Proving the ground-state spin of a seven-site cluster with 13 bonds as a hopping varies

The seven sites have one orbital each, and the 13 bonds are 1–2–3–4, 1–4, 1–6, 1–7, 2–4, 2–5, 2–6, 2–7, 3–5, 3–6 and 3–7. The Hamiltonian is H = −t Σ hᵢⱼ + U Σ nᵢ↑nᵢ↓, where hᵢⱼ = Σσ (c†ᵢσ cⱼσ + h.c.) hops along a bond. Here t = 1 and U = 12, so energies are in units of t.

Let H(λ) be this Hamiltonian with the hopping on 2–5 multiplied by λ. E(S) is the finite model's lowest energy with five electrons and total spin S. Which spin is lowest at each point of 0.2 ≤ λ ≤ 0.6?

Lower bounds are rounded down, intervals where the spin is proved are rounded inwards, and those that contain a crossing outwards. Percentages come from the printed intervals.

Values on a grid prove nothing in between, but each E is a minimum of functions linear in λ, and so is concave. It therefore lies above the chord through any two lower bounds, between their points, and below the straight line ⟨H(λ)⟩ of any one trial state, whose slope is that state's hopping energy on the scaled bonds per unit λ. The lower bounds below come from verified Cholesky factorizations (the numbers of multiplets are 490 for S = 1/2 and 224 for S = 3/2; 0.5 s in all), and the lines from the lowest state at each point, rounded upwards.

λ | E(1/2) ≥ | line above E(1/2) | E(3/2) ≥ | line above E(3/2) | other spins ≥
0.2 | −5.6902 | −5.6883 − 0.0092λ | −5.6770 | −5.652 − 0.1245λ | −3.8945
0.3 | −5.6938 | −5.6749 − 0.0625λ | −5.6928 | −5.6353 − 0.1915λ | −3.8812
0.31 | −5.6944 | −5.6733 − 0.0679λ | −5.6948 | −5.6332 − 0.1982λ | −3.8806
0.6 | −5.7370 | −5.6016 − 0.2253λ | −5.7798 | −5.5484 − 0.3856λ | −3.9248

The lines above E(3/2) from λ = 0.31 and 0.6 meet at λ ≈ 0.4525, at a height of −5.7229. The nearest rival chord, under E(1/2), is at −5.7153 there and clears both ends too, so S = 3/2 on that whole interval. Between λ = 0.2 and 0.3, the chord under E(3/2) minus the line −5.6883 − 0.0092λ above E(1/2) goes from 0.01314 to −0.00174, which gives S = 1/2 from 0.2 up to 0.288. The points were chosen one at a time, each near the middle of a long stretch that was still open. Using every interval's chords and the lines from its two ends, they decide this much:

point added | proved | share of the range left open
0.2 and 0.6 | S = 1/2 on (0.2, 0.253); S = 3/2 on (0.441, 0.6) | 47%
0.3 | S = 1/2 on (0.2, 0.303); S = 3/2 on (0.323, 0.6) | 5.0%
0.31 | S = 1/2 on (0.2, 0.3065); S = 3/2 on (0.308, 0.6) | 0.38%

The doublet and the quartet cross somewhere in 0.3065 ≤ λ ≤ 0.3080. At λ = 0.31 their lines' slopes are −0.0679 and −0.1982, so raising λ favours the quartet.